Zero-point energy of triplet CN₂ with the exact kinetic energy

In triplet CN₂, let ρ₁ and ρ₂ be the vectors from the central C to the two N atoms, in units of 1.224 Å, and θ the angle between them. Put uᵢ = 1/|ρᵢ|, zᵢ = 1 − uᵢ and d = cos θ + 1. With the commonest isotopes and the centre of mass removed, in cm⁻¹,

H = −0.8035(∇₁² + ∇₂²) − (0.9683∇₁ + 0.9683∇₂)² + V₁ + V₂ + 0.8035(u₁² + u₂²)(11900d + 3400d²) + W,
Vᵢ = 369000zᵢ² − 554000zᵢ³ + 30000000zᵢ⁶,
W = 270000z₁z₂.

The potential was fitted to B3LYP/def2-TZVPP gradients near equilibrium, except for the sixth powers, which were added to keep each Vᵢ above most of its quadratic term. The rounded numbers define H. Bound the lowest of its levels E₀ ≤ E₁ ≤ … with zero angular momentum and no exchange symmetry imposed. All claims are about this model, not about experiment.

Bounds, including any figure marked "at least", are rounded outwards (lower ones down, upper ones up), and the coefficients of inequalities in the safe direction. Gaps and percentages come from the printed bounds.

Three steps lead to a solvable operator below H. The term with the sum of gradients is the central C atom's kinetic energy, which is nonnegative and is dropped. By Sturm's theorem Vᵢ ≥ 299000zᵢ². And completing squares, 270000z₁z₂ ≥ −135000(z₁² + z₂²).

At zero angular momentum ψ depends only on the lengths ρᵢ and on c = cos θ, and on ρ₁ρ₂ψ each −∇ᵢ² acts as −∂²/∂ρᵢ² + uᵢ²L², with L² = −∂_c(1 − c²)∂_c. What is left therefore separates, since both bonds see the same angular operator L² + 11900d + 3400d². Its lowest levels λ are at least 154.05 and 463.29, as found in Legendre polynomials with the potential among high degrees replaced by its minimum.

Each bond is then a Kratzer problem k(−∂²/∂ρ² + λu²) + Dz², with levels D(1 − g/n²) for g = D/k and n = v + ½ + √(g + λ + ¼), v = 0, 1, …. For C–N, k = 0.8035 and D = 299000 − 135000 = 164000, so g ≈ 204107 and the lowest has n − √g ≈ 0.670736 and an energy of at least 485.88. Adding the two bonds' energies at the same λ, for quanta (v₁, v₂, angular), gives E₀ ≥ 971.76 from (0, 0, 0), E₁ ≥ 1465.56 from (0, 0, 1), E₂ ≥ 1692.16 from (0, 1, 0) and E₃ ≥ 1692.16 from (1, 0, 0) (200 ms).

That bound on E₀ is 904 under the best upper bound below, or 48% of E₀. In the best trial state below (uncertified), the central atom's kinetic energy accounts for 435 of it, the lowered stretching curves for 154 and the cross terms for 178; the other 137 is gained by relaxing the state.

Temple's inequality needs a bound on E₁ above E₀ ≈ 1875.4, and 1465.56 is below it. Call the separable operator H₀. The levels of H₀ + t(H − H₀) rise with t, so a lower bound at one t holds at all larger t, and for H. If at some t a level's Ritz value is under the known bound on the next, Lehmann's method bounds that level and all lower ones from below. Starting from the separable state (0, 2, 0), with 520 functions (28 s):

t | known | Ritz value of the level beneath, at this t | new bounds
0.06 | E₇ ≥ 2407.81 | 2342.4 | E₆ ≥ 2342.3, E₅ ≥ 2328.4
0.14 | E₅ ≥ 2328.4 | 2260.6 | E₄ ≥ 2260.5
0.26 | E₄ ≥ 2260.5 | 2203.8 | E₃ ≥ 2203.7
0.28 | E₃ ≥ 2203.7 | 2169.1 | E₂ ≥ 2169.1
0.44 | E₂ ≥ 2169.1 | 2114.3 | E₁ ≥ 2114.3

Now take ρ₁^461.4 exp(−460ρ₁) ρ₂^461.4 exp(−460ρ₂) (1 − cos θ)^84 times a polynomial in ρ₁, ρ₂ and cos θ. All integrals are rational multiples of its norm (3.5 s). The Ritz energy ε is an upper bound, and with E₁ ≥ 2114.3 and the variance σ², Temple's lower bound is ε − σ²/(2114.3 − ε), provided that the denominator is positive.

degree | functions | ε | σ² | Temple's bound | gap/E₀
0 | 1 | 2050.3 | 520000 | below 0 | –
2 | 10 | 1895 | 97120 | 1452 | 24%
4 | 35 | 1878 | 14650 | 1815 | 3.4%
6 | 84 | 1875.7 | 1977 | 1867.3 | 0.45%
8 | 165 | 1875.5 | 253.3 | 1874.3 | 0.064%
10 | 286 | 1875.41 | 30.61 | 1875.28 | 0.0069%

So 1875.28 ≤ E₀ ≤ 1875.41 for triplet CN₂. The harmonic frequencies of this H are 1583.44, 1272.74, 452.66 and 452.66, and half their sum, 1880.75, is too high by at least 5.3. The best state has ⟨zᵢ⟩ = 0.00378 and ⟨d⟩ = 0.012, uncertified.

Gaps and ratios use the printed bounds unless stated. Intermediate decimals and uncertified values are each rounded from full precision, but the half sum and the gain from relaxing use the printed ones. The final lower bound is the row of degree 10.